Classical Heisenberg spins on the stuffed kagome lattice, with J₁, J₁′ and J₂′

The infinite stuffed kagome lattice consists of the integer points (x, y), of type A where x and y are both even and B elsewhere, with metric R² = x² + xy + y². Each site has a classical unit vector S in three dimensions, and H = Σ J Sᵢ·Sⱼ, counting each pair once, with couplings labelled by symmetry class.

class | R² | example | pairs per site
1 | 1 | (0,0) to (1,0), A–B | 3/2
1′ | 1 | (1,0) to (0,1), B–B | 3/2
2′ | 3 | (−1,0) to (0,1), B–B | 3/2

Bound the ground-state energy per site, E₀, for (J₁, J₁′, J₂′) = (20, 13, 3), (−3, −3, 1), (8, 9, 1) and (−5, 1, 4).

The Luttinger–Tisza method relaxes |S| = 1 on every site to ⟨|S|²⟩ = 1 on average. The energy is then a quadratic form in Fourier modes, so E₀ ≥ min λ(k), where λ is the lowest eigenvalue of Λ = ½ Σ J e^(ik·r), summed over the separations r from one sublattice to another. Here k·r = ux + vy, and the sublattices are those of (0,0), (0,1), (1,0) and (1,1). The nonzero upper entries are
Λ₁₂ = J₁ cos v
Λ₁₃ = J₁ cos u
Λ₁₄ = J₁ cos(u−v)
Λ₂₃ = J₁′ cos(u−v) + J₂′ cos(u+v)
Λ₂₄ = J₁′ cos u + J₂′ cos(u−2v)
Λ₃₄ = J₁′ cos v + J₂′ cos(2u−v)

Symmetric points of the zone, with some exact eigenvalues, are:
k₁ = (0°, 0°): −J₁′ − J₂′ (×2), and two more
k₂ = (90°, 0°): −J₁, J₁′ − J₂′, J₂′ − J₁′, J₁
k₃ = (−60°, 60°): (J₁′ − 2J₂′)/2 (×2), and two more

For (20, 13, 3), in terms of each class's mean C = ⟨Sᵢ·Sⱼ⟩, the energy per site is E = 30C₁ + (39/2)C₁′ + (9/2)C₂′ ≥ −54. A squared sum of the spins a, b, c, … of a cluster is never negative, and averaging it over the cluster's symmetry images constrains these means. Brackets give the classes of its pairs.
On the equilateral triangle a (1,0), b (0,1), c (1,1) [all pairs in class 1′], ⟨|a + b + c|²⟩ = 3 + 6C₁′, so L₁ = 1 + 2C₁′ ≥ 0.
On the rectangle a (0,−1), b (−1,0), c (1,0), d (0,1) [ab, cd in class 1′; ac, bd in 2′; ad, bc in a further class 3″, with R² = 4], ⟨|c + d − a − b|²⟩ = 4 + 4C₁′ − 4C₂′ − 4C₃″, so 1 + C₁′ − C₂′ − C₃″ ≥ 0. On a (−1,0), b (0,0), c (1,0), d (−1,1), e (0,1) [ab, bc, bd, be in 1; ad, ce, de in 1′; ae, cd in 2′; ac in 3″], ⟨|a + 3b + c + 2d + 2e|²⟩ = 19 + 36C₁ + 16C₁′ + 8C₂′ + 2C₃″ ≥ 0. Adding these two with weights 2 and 1 cancels C₃″ and leaves 21 + 36C₁ + 18C₁′ + 6C₂′ ≥ 0, or L₂ = 7 + 12C₁ + 6C₁′ + 2C₂′ ≥ 0. So E + 81/4 = (9/4)L₁ + (5/2)L₂ + (1/2)(1 − C₂′) ≥ 0.
In floating point, λ = −22.1576, −20, −21.1706 at the symmetric points. The least found is −22.1576, at k₁. That is weaker than the bound so far. The eigenvector at (0°, 0°) would need |S|² = (2.839, 0.387, 0.387, 0.387) on the sublattices.
Lyons and Kaplan fix ⟨|S|²⟩ on each type of site, so a shift of Λ’s diagonal that sums to zero costs unit spins nothing. Adding 39/4 on A and −13/4 on B lifts the least λ to −81/4, at k₃.
Coplanar spins at azimuth k·r + φ on the site at r (one φ for each sublattice), with k = (60°, −60°), φ = (0°, 180°, 180°, 0°), all at polar angle 90° (as whenever none is given), have C = (−1/2, −1/2, 1) and E = −81/4. So E₀ = −81/4. Relative to the size of the upper bound, the gaps were 167% (bonds) and 0 (squares).

For (−3, −3, 1), E = −(9/2)C₁ − (9/2)C₁′ + (3/2)C₂′ ≥ −21/2.
On (−1,0), (0,0), (0,1) [ab, bc in 1; ac in 2′], ⟨|2b − a − c|²⟩ = 6 − 8C₁ + 2C₂′, so L₃ = 3 − 4C₁ + C₂′ ≥ 0.
On (1,0), (−1,1), (0,1) [ac, bc in 1′; ab in 2′], ⟨|2c − a − b|²⟩ = 6 − 8C₁′ + 2C₂′, so L₄ = 3 − 4C₁′ + C₂′ ≥ 0. So E + 15/2 = (9/8)L₃ + (3/8)L₄ + 3(1 − C₁′) ≥ 0.
Here λ = −7.5678, −4, −5/2 at the symmetric points. The least found is −7.5678, at k₁. That is weaker than the bound so far. The eigenvector at (0°, 0°) would need |S|² = (1.282, 0.906, 0.906, 0.906) on the sublattices.
Adding 3/2 on A and −1/2 on B lifts the least λ to −15/2, at k₁.
Collinear spins with k = (0°, 0°), φ = (0°, 0°, 0°, 0°) have C = (1, 1, 1) and E = −15/2. So E₀ = −15/2. The gaps were 40% (bonds) and 0 (squares).

For (8, 9, 1), E = 12C₁ + (27/2)C₁′ + (3/2)C₂′ ≥ −27. Better, E + 45/4 = (15/4)L₁ + L₂ + (1/2)(1 − C₂′) ≥ 0.
Here λ = −10, −8, −11.2621 at the symmetric points. The least found is −11.2621, at k₃. That is weaker than the bound so far. The eigenvector at (60°, −60°) would need |S|² in about the ratio 1 : 0.88 : 0.88 : 0.88 on the sublattices.
Adding 3/4 on A and −1/4 on B lifts the least λ to −45/4, at k₃.
Coplanar spins with k = (60°, −60°), φ = (0°, 180°, 180°, 0°) have C = (−1/2, −1/2, 1) and E = −45/4. So E₀ = −45/4. The gaps were 140% (bonds) and 0 (squares).

For (−5, 1, 4), E = −(15/2)C₁ + (3/2)C₁′ + 6C₂′ ≥ −15.
On the rhombus a (0,0), b (1,0), c (−1,1), d (0,1) [ab, ac, ad in 1; bd, cd in 1′; bc in 2′], ⟨|b + c + d − a|²⟩ = 4 − 6C₁ + 4C₁′ + 2C₂′, so L₅ = 2 − 3C₁ + 2C₁′ + C₂′ ≥ 0.
On the centred triangle a (1,−1), b (−1,0), c (0,0), d (0,1) [ac, bc, cd in 1; ab, ad, bd in 2′], ⟨|a + b − c + d|²⟩ = 4 − 6C₁ + 6C₂′, so L₆ = 2 − 3C₁ + 3C₂′ ≥ 0. So E + 5 = (3/4)L₅ + (7/4)L₆ ≥ 0.
Here λ = −5, −5, −7/2 at the symmetric points. The least found is −5, at k₁ and k₂.
Collinear spins with k = (0°, 0°), φ = (0°, 180°, 0°, 0°) have C = (1/3, −1/3, −1/3) and E = −5. So E₀ = −5. The gaps were 200% (bonds) and 0 (squares).